Casimir bounds for a Heisenberg magnet on a square with a triangular roof

Site i has spin sᵢ and spin vector Sᵢ (ħ = 1). Enclose the lowest eigenvalue E₀ of
  (a) H = S₁·S₂ + S₁·S₄ + S₁·S₅ + S₂·S₃ + S₂·S₅ + S₃·S₄, with spin 1 on sites 1, 2, 3 and 4; 1/2 on site 5
  (b) H = 3S₁·S₂ + S₁·S₄ + S₁·S₅ + 2S₂·S₃ + 3S₂·S₅ + S₃·S₄, with all spins 1

Bounds are rounded outwards (lower ones down, upper ones up). Percentages come from the rounded numbers as printed.

(a) Giving each term its own lowest eigenvalue, E₀ ≥ −10. Larger blocks can do better, and the addition of angular momenta solves some of them.

If the spins of two groups of sites add up to p ≥ q, the scalar product of their spin vectors is at least −q(p + 1). Allowing stars (a site with some of its neighbours), write H as the sum of the left sides in
  (1/2)S₁·(S₂ + S₄ + S₅) ≥ −(1/2)·1·(7/2) = −7/4
  (1/2)S₂·(S₁ + S₃ + S₅) ≥ −7/4
  (1/2)S₃·(S₂ + S₄) ≥ −(1/2)·1·3 = −3/2
  (1/2)S₄·(S₁ + S₃) ≥ −3/2
  (1/2)S₅·(S₁ + S₂) ≥ −(1/2)·(1/2)·3 = −3/4
The shared terms add up: 1/2 + 1/2 = 1 for S₁·S₂, S₁·S₄, S₁·S₅, S₂·S₃, S₂·S₅, S₃·S₄. So E₀ ≥ −29/4 = −7.25.

Over all pairs of a group with total spin S, Σ Sᵢ·Sⱼ = [S(S+1) − Σ sᵢ(sᵢ+1)]/2. Allowing fully connected groups, write H as the sum of the left sides in
  (1/2)S₁·(S₄ + S₅) ≥ −(1/2)·1·(5/2) = −5/4
  (1/2)S₂·(S₁ + S₃ + S₅) ≥ −7/4
  (1/2)S₃·(S₂ + S₄) ≥ −3/2
  (1/2)S₄·(S₁ + S₃) ≥ −3/2
  (1/2)[S₁·S₂ + S₁·S₅ + S₂·S₅] ≥ (1/2)(3/4 − 2·2 − 3/4)/2 = −1
Here 1/2 + 1/2 = 1 for S₁·S₄, S₁·S₅, S₁·S₂, S₂·S₃, S₂·S₅, S₃·S₄. So E₀ ≥ −7. Allowing bipartite blocks (two groups with every bond between them) gains nothing.

For an upper bound, take the state with
  S₂ + S₄ (spin 2) and S₁ + S₃ (spin 2) coupled to spin 0, with scalar product −6
  S₅ᶻ = 1/2
In a group of sites at its largest spin p, Sᵢ acts as sᵢ/p times the group's spin, and an inner bond gives sᵢsⱼ. A bond between separate factors of the state gives ⟨Sᵢᶻ⟩⟨Sⱼᶻ⟩. This gives ⟨H⟩ = −3/2 − 3/2 − 3/2 − 3/2 = −6.

Hence −7 ≤ E₀ ≤ −6, a gap of 17% of the trial energy's depth below the spectrum's mean (at 0). Numerically (uncertified) E₀ ≈ −6.1001, so the lower bound has 90% of the slack.

(b) Term by term, E₀ ≥ −22.

Allowing stars, write H as the sum of the left sides in
  (1/2)S₃·S₄ ≥ −(1/2)·1·2 = −1
  (1/2)S₁·(S₂ + S₄ + S₅) ≥ −(1/2)·1·4 = −2
  (1/2)S₂·(S₁ + S₅) ≥ −3/2
  2S₂·(S₁ + S₃ + S₅) ≥ −2·1·4 = −8
  (1/2)S₄·(S₁ + S₃) ≥ −3/2
  (1/2)S₅·(S₁ + S₂) ≥ −3/2
Here 1/2 + 1/2 = 1 for S₃·S₄, S₁·S₄, S₁·S₅; 1/2 + 1/2 + 2 = 3 for S₁·S₂; 1/2 + 2 + 1/2 = 3 for S₂·S₅. So E₀ ≥ −31/2 = −15.5.

Allowing fully connected groups, write H as the sum of the left sides in
  2S₂·(S₁ + S₃ + S₅) ≥ −8
  S₄·(S₁ + S₃) ≥ −1·3 = −3
  S₁·S₂ + S₁·S₅ + S₂·S₅ ≥ (0 − 3·2)/2 = −3
Here 2 + 1 = 3 for S₁·S₂, S₂·S₅. So E₀ ≥ −14. Allowing bipartite blocks gains nothing.

For an upper bound, take the state with
  S₁ + S₃ + S₅ (spin 3) and S₂ + S₄ (spin 2) coupled to spin 1 up, with scalar product −8 and ⟨S₁ᶻ⟩ = ⟨S₃ᶻ⟩ = ⟨S₅ᶻ⟩ = 2/3, ⟨S₂ᶻ⟩ = ⟨S₄ᶻ⟩ = −1/2
The moments follow from a rule: if spins p and q are coupled to total spin S with Sᶻ = S, the first has the mean z component [S(S+1) + p(p+1) − q(q+1)]/(2S + 2). This gives ⟨H⟩ = 3·(−4/3) − 4/3 + 1 + 2·(−4/3) + 3·(−4/3) − 4/3 = −37/3 ≤ −12.3333.

Hence −14 ≤ E₀ ≤ −12.3333, a gap of 14% of the trial energy's depth below the spectrum's mean (at 0). Numerically E₀ ≈ −12.6001, so the lower bound has 84% of the slack.